Two electrons in a quartic double well, in one dimension

Two electrons (ħ = m = 1) move in the continuum on the whole line, in the potential v(x) = 0.25x⁴ − 0.5x² + 0.2x. They have the softened Coulomb repulsion w(r) = 1/√(r² + 0.0625). E is the lowest singlet, and E′ the lowest triplet.

Bounds, including those on v, orbital energies and Onsager's cost, are rounded outwards (lower ones down, upper ones up); a tiny safety margin can shift even round values. Gaps come from the printed numbers.

Cutting the line at ±4 with Neumann conditions can only lower E, and v ≥ 55.199 outside. With one or two electrons out there, their repulsion dropped and the rest bounded as below, the energy is at least 0.111 + 55.199 = 55.310 or 2 × 55.199 = 110.398. So a lower bound for |x| < 4 holds on the whole line, up to 55.310.

Inside the cuts, orbitals 1 to 4 have energies of at least 0.111, 0.883, 2.125, 3.589. Dropping w gives E ≥ 2 × 0.111 = 0.222.

Onsager: w is positive definite, so the two electrons with countercharges 0.7 and 0.6 at −1 and 0.75 have energy ≥ 0, self-terms included. In place of their repulsion, v gains 0.7w(|x + 1|) + 0.6w(|x − 0.75|), at a cost of ½(2 + 0.7² + 0.6²)w(0) + 0.42w(1.75) ≤ 5.938. The new levels inside the cuts give E ≥ 2 × 2.018 − 5.938 = −1.902, worse than dropping w.

A preliminary trial state gives E ≤ 1.45. Bazley's inequality w ≥ P[P(w + c)⁻¹P]⁻¹P − c holds for any projection P and shift c > 0. If P keeps the orbital products with energy under the cutoff 1.45 + c, all others stay at or above 1.45, and a finite matrix gives the bound. For the orbitals (1,1) alone, ⟨w⟩ ≈ 1.621 would become 1/0.6908 − 0.3 ≈ 1.148 at c = 0.3. The cutoff 1.75 keeps (1,1) and (1,2), where 1/(w + 0.3) ≈ [[0.691, −0.079], [−0.079, 0.629]]. From unrounded entries and orbital energies, H becomes [[1.392, 0.185], [0.185, 2.307]], which gives 1.356. The final trial state's main configurations in the first eight orbitals have these uncertified weights.
orbitals | energy | in that matrix's lowest state | in the final trial state
(1,1) | 2 × 0.111 = 0.222 | 0.9636 | 0.7888
(2,2) | 2 × 0.883 = 1.766 | left out | 0.1179
(1,3) | 0.111 + 2.125 = 2.236 | left out | 0.0483
(1,2) | 0.111 + 0.883 = 0.994 | 0.0364 | 0.0404
(3,3) | 2 × 2.125 = 4.250 | left out | 0.0020
(2,4) | 0.883 + 3.589 = 4.472 | left out | 0.0009
(2,3) | 0.883 + 2.125 = 3.008 | left out | 0.0007
all others | – | under 0.0005 | 0.0010

Rayleigh–Ritz with walls at ±4 gives upper bounds, and gaps are relative to w's effect, 1.22.
c | cutoff | Neumann states | lower | upper | gap | time
0.3 | 1.75 | 2 | 1.35 | 1.81 | 38% | 20 ms
3 | 4.45 | 7 | 1.433 | 1.452 | 1.6% | 20 ms
10 | 11.45 | 23 | 1.4407 | 1.4432 | 0.20% | 20 ms
30 | 31.45 | 87 | 1.44175 | 1.44196 | 0.017% | 30 ms
So 1.44175 ≤ E ≤ 1.44196. The trial state has ⟨w⟩ ≈ 0.887 and largest natural occupations 1.728, 0.261, 0.010, 0.001.

The same method encloses the other state.
state | bound without w (inside the cuts) | main orbitals and weight | lower | upper | minus E
lowest triplet | 0.994 | (1,2), 98% | 1.647438 | 1.647487 | [0.205478, 0.205737]

Other repulsions give:
w | E | E′ − E
0.1/√(r² + 0.0625) | [0.38115, 0.38117] | [0.68283, 0.68286]
0.25/√(r² + 0.0625) | [0.60179, 0.60188] | [0.56393, 0.56403]
0.5/√(r² + 0.0625) | [0.92693, 0.92712] | [0.40406, 0.40429]
1.5/√(r² + 0.0625) | [1.83839, 1.83855] | [0.10848, 0.10871]